Band bottom of a body-centred tetragonal array of quantum dots with space group I4₁22

A particle in the infinite continuum has H = −∇²/(4π²) + V. The cell is spanned by perpendicular vectors of lengths 1, 1 and 1.25, with the extra translation (1/2, 1/2, 1/2). With centres in fractional coordinates, V = −25 in balls of radius 0.12 centred at (1/8, 0.65, 0.45), (1/8, 0.85, 0.8), (0.15, 5/8, 0.05), (0.15, 7/8, 0.2), (0.35, 5/8, 0.7), (0.35, 7/8, 0.55), (3/8, 0.65, 0.3) and (3/8, 0.85, 0.95); and V = 0 elsewhere. Bound its least energy E₀.

Bounds are rounded outwards (lower ones down, upper ones up), and each term in a sum's upper bound is rounded up. Percentage widths come from the printed numbers.

The balls fill f = 16×(4π/3)×0.12³/1.25 ≈ 0.092649 of the cell. So ⟨V⟩ ≈ −2.3162, its variance is σ² ≈ 52.54, and −25 ≤ E₀ ≤ −2.31. Wave vectors are listed in the reciprocal basis, so exp(2πi G·r) is periodic for integers G = (h, j, l) with h + j + l even, and |G|² = h² + j² + 0.64l². The ground state is periodic, and every wave but the constant has kinetic energy t = |G|² ≥ 1.64. Temple's bound fails, since 1.64 − 25 doesn't exceed ⟨V⟩. Capping all those t at 1.64 lowers H to 1.64 + V minus 1.64 times the projector on the constant. So E is a lower bound if 1.64 + V − E is positive, with harmonic mean at least 1.64. At E = −23.53 that mean is 1/(0.092649/0.17 + 0.907351/25.17) ≈ 1.721.

The Fourier coefficients are V(G) = V f F S, where F = 3(sin x − x cos x)/x³ at x = 2π|G| × radius, and S is the mean of exp(−2πi G·r) over the centres. Let w sum |V(G)|² over a set of equivalent G, so that by Parseval the w total σ². Among the first shells, it vanishes for (0, 0, 2). Off the constant, H ≥ t − 25, so by the Schur complement any E below −23.36 with Σ w/(t − 25 − E) ≤ ⟨V⟩ − E is a lower bound. Try E = −23.52, with F and w calculated from unrounded values:

G | count | t | x | F | S | w | w/(t − 1.48) ≤
(1, 0, 1) | 8 | 1.64 | 0.97 | 0.910 | 0.072 − 0.072i | 0.3649 | 2.281
(1, 1, 0) | 4 | 2 | 1.07 | 0.891 | 0.572 | 5.573 | 10.718
(2, 0, 0) | 4 | 4 | 1.51 | 0.790 | −0.155 | 0.320 | 0.127
(1, 1, 2) | 8 | 4.56 | 1.61 | 0.764 | −0.336 | 2.830 | 0.919
(2, 1, 1) | 16 | 5.64 | 1.79 | 0.714 | 0.117 − 0.047i | 0.696 | 0.168
(2, 0, 2) | 8 | 6.56 | 1.93 | 0.673 | 0.091i | 0.161 | 0.032
(1, 0, 3) | 8 | 6.76 | 1.96 | 0.665 | −0.279 − 0.279i | 2.963 | 0.562

The remaining 39.6321, or 75% of σ², has t ≥ 8 and adds at most 6.079. The total, 20.886, is under ⟨V⟩ − E ≥ 21.203, so E₀ ≥ −23.52, which beats −23.53.

In real space, cut out a ball of radius 0.156 around each dot, with a free (Neumann) wall, which can only lower the energy. These don't overlap, and H ≥ 0 between them. At E = −16.23 the radial solution sin(qr)/r has q ≈ 18.6071, no node, and u′/u ≈ −22.836 at r = 0.12. The outer solution, with decay rate 25.3127 and no slope at the wall, has the lower value −22.844 there. Joined, they make a positive u with Hu ≥ Eu, so E₀ ≥ −16.23, which is better than −23.52.

Now keep all waves below t = Λ, and write [g] for a function's matrix in them. Schur's bound subtracts ([V²] − [V]²)/(Λ − 25 − E) from [V]. Capping the kinetic energy at Λ replaces [V] by [1/(Λ + V − E)]⁻¹ − Λ + E, since a positive g is at least [1/g]⁻¹. Either way, E is a lower bound if t plus that matrix has no eigenvalue below E.

waves | Λ | Ritz (upper) | Schur | capped | width/(⟨V⟩ − E₀) | time
1 | 1.64 | −2.31 | −25.62 | −23.53 | 174% | 5 ms
15 | 4 | −4.19 | −25.71 | −21.67 | 143% | 8 ms
59 | 8 | −7.72 | −25.65 | −19.05 | 93% | 29 ms
161 | 16 | −11.84 | −21.47 | −16.34 | 37% | 0.2 s
395 | 29 | −14.12 | −16.47 | −15.36 | 10% | 1.0 s
1001 | 52.8 | −14.51 | −15.13 | −14.98 | 3.9% | 14 s

So −14.98 ≤ E₀ ≤ −14.51. The table's percentages take ⟨V⟩ − E₀ as 12.1938. From 161 waves on, the width falls about as Λ^−1.9. The Ritz state has kinetic energy 7.3, and 87% of its weight in the balls, which fill 9.3%.

Second-order perturbation theory has Σw/t ≈ 0.223 + 2.787 + 0.080 + 0.621 + 0.123 + 0.025 + 0.438, plus at most 4.955. Its energy, in [−11.57, −6.61], is provably too high.

At other strengths:

V scaled by | ⟨V⟩ | capped, one wave | E₀ from 395 waves
−1 | 2.32 | 0.14 | [0.527, 0.580]
0.25 | −0.58 | −4.81 | [−1.348, −1.275]
1 | −2.32 | −23.53 | [−15.36, −14.12]
4 | −9.26 | −98.52 | [−88.6, −81.8]